Where are the electrons of Tl²⁺?

The thallium ion Tl²⁺ has 79 electrons and a fixed nucleus, with H = Σᵢ(−½∇ᵢ² − 81/rᵢ) + W (continuum, nonrelativistic, atomic units), where W sums 1/rᵢⱼ over 3081 pairs. Let n count the electrons within R of the nucleus. Bound ⟨n⟩ in an exact ground state, of energy E, for R = 0.025, 0.086, 0.24, 0.74 and 2.4 bohr.

Bounds are rounded outwards (lower ones down, upper ones up). The gap and percentages come from the printed numbers.

The Hartree–Fock determinant [Xe] 4f¹⁴ 5d¹⁰ 6s ²S gives E ≤ −18961. So for any number t, a lower bound L on H + tn gives, in the ground state, t⟨n⟩ ≥ L − E ≥ L + 18961. Smearing the 79 electrons to Gaussians of width s lowers their repulsion, and their difference from a screening charge (charges q shaped like exp(−r²/a²)) has a positive Coulomb energy. Dropping that square gives Onsager's inequality W ≥ Σᵢu(rᵢ) − D, with u(r) = maxₛ[Σq erf(r/√(a² + s²))/r − 1/(√(2π)s)] and D = ΣΣqq′/√(π(a² + a′²)). That leaves independent electrons, whose lowest levels we add up. At t = 0, (q, a) = (3.9, 0.027), (15.1, 0.099), (34.4, 0.31), (24.9, 0.91) gives D ≤ 7462.64 (the unrounded sum of self-energies near 225, 919, 1523, 272 and cross terms near 648, 486, 120, 1801, 463, 1005). At a few radii, with one term for each Gaussian and the smeared electron's self-energy last, adding the terms as rounded:

r | best s | u(r) | screened charge 81 − ru
0.01 | 0.014 | 140 + 170 + 125 + 31 − 28 = 438 | 76.6
0.03 | 0.018 | 105 + 164 + 125 + 31 − 22 = 403 | 68.9
0.1 | 0.038 | 38.9 + 123.5 + 120.2 + 30.7 − 10.5 = 302.8 | 50.7
0.3 | 0.089 | 13.0 + 50.3 + 93.1 + 29.7 − 4.5 = 181.6 | 26.5
1 | 0.31 | 3.90 + 15.10 + 34.36 + 21.38 − 1.29 = 73.45 | 7.6
3 | 1.2 | 1.30 + 5.03 + 11.46 + 8.26 − 0.33 = 25.72 | 3.8

Lower bounds on the filled levels of −½∇² − 81/r + u are 1s² −2857.98, 2s² −485.36, 2p⁶ −468.84, 3s² −117.32, 3p⁶ −109.12, 3d¹⁰ −93.42, 4s² −27.08, 4p⁶ −23.42, 4d¹⁰ −16.55, 4f¹⁴ −7.19, 5s² −5.31, 5p⁶ −4.04, 5d¹⁰ −1.96, 6s −1.29, so E ≥ −11839.87 − 7462.64 ≥ −19303. That gap, 342 or 1.8% of the upper bound's size, gets divided by t, so t can't be small, while a large t distorts the atom.

The term tn is a barrier of radius R for t > 0, which bounds the count from below, and a well for t < 0, which bounds it from above. The screening is refitted each time. The table has the best t tried from a round series, and, if that gives information, a smaller and a larger one.

R | t | L | count
0.025 | 700 | −17962 | ≥ 1.4
0.025 | 1500 | −16608 | ≥ 1.5
0.025 | 3000 | −14705 | ≥ 1.4
0.025 | −700 | −20801 | ≤ 2.7
0.025 | −1500 | −22751 | ≤ 2.6
0.025 | −3000 | −27431 | ≤ 2.9
0.086 | 150 | −17875 | ≥ 7.2
0.086 | 300 | −16610 | ≥ 7.8
0.086 | 700 | −14286 | ≥ 6.6
0.086 | −150 | −20906 | ≤ 13.0
0.086 | −300 | −22725 | ≤ 12.6
0.086 | −700 | −28766 | ≤ 14.1
0.24 | 50 | −17932 | ≥ 20.5
0.24 | 100 | −16698 | ≥ 22.6
0.24 | 200 | −14926 | ≥ 20.1
0.24 | −50 | −20832 | ≤ 37.5
0.24 | −100 | −22598 | ≤ 36.4
0.24 | −200 | −26794 | ≤ 39.2
0.74 | 15 | −18432 | ≥ 35.2
0.74 | 30 | −17682 | ≥ 42.6
0.74 | 70 | −16177 | ≥ 39.7
0.74 | −20 | −20591 | ≤ 81.5 (no information)
0.74 | −50 | −22792 | ≤ 76.7
0.74 | −100 | −26651 | ≤ 76.9
2.4 | 15 | −18284 | ≥ 45.1
2.4 | 30 | −17425 | ≥ 51.2
2.4 | 70 | −15635 | ≥ 47.5
2.4 | −700 | −74601 | ≤ 79.5 (no information)

For the barrier of height 1500 and radius 0.025, (q, a) = (3.4, 0.031), (15.4, 0.1), (35.7, 0.32), (23.7, 0.93) gives D ≤ 7274.19 and, per electron, the lower bounds 1s² −1847.06, 2p⁶ −427.99, 2s² −402.77, 3s² −100.50, 3p⁶ −99.82, 3d¹⁰ −96.08, 4s² −22.93, 4p⁶ −21.12, 4d¹⁰ −17.12, 4f¹⁴ −7.70, 5s² −4.50, 5p⁶ −3.68, 5d¹⁰ −2.12, 6s −1.22, so H + tn ≥ −9333.40 − 7274.19 ≥ −16608. Hence ⟨n⟩ ≥ (−16608 + 18961)/1500 ≥ 1.5.

For the well of depth 1500 and radius 0.025, (q, a) = (4.8, 0.025), (14.8, 0.098), (34, 0.31), (24.7, 0.9) gives D ≤ 7748.29 and, per electron, the lower bounds 1s² −4040.88, 2p⁶ −564.68, 2s² −535.04, 3p⁶ −129.32, 3s² −126.78, 3d¹⁰ −90.03, 4s² −29.17, 4p⁶ −28.08, 4d¹⁰ −15.58, 4f¹⁴ −6.40, 5s² −5.68, 5p⁶ −4.89, 5d¹⁰ −1.79, 6s −1.34, so H + tn ≥ −15001.86 − 7748.29 ≥ −22751. Hence ⟨n⟩ ≤ (−22751 + 18961)/(−1500) ≤ 2.6.

Taking the best rows, and that the count lies between 0 and 79:

R | subshells with ⟨r⟩ < R | determinant's count | certified count | enclosed charge 81 − ⟨n⟩
0.025 | 1s | 2.0 | 1.5 to 2.6 | 78.4 to 79.5
0.086 | 1s 2s 2p | 10.0 | 7.8 to 12.6 | 68.4 to 73.2
0.24 | 1s 2s 2p 3s 3p 3d | 28.3 | 22.6 to 36.4 | 44.6 to 58.4
0.74 | 1s 2s 2p 3s 3p 3d 4s 4p 4d 4f | 60.1 | 42.6 to 76.7 | 4.3 to 38.4
2.4 | 1s 2s 2p 3s 3p 3d 4s 4p 4d 4f 5s 5p 5d | 78.0 | 51.2 to 79.0 | 2.0 to 29.8

The intervals span 55%, 48%, 49%, 57% and 36% of the determinant's counts. On average at most 27.8 electrons lie beyond 2.4 bohr.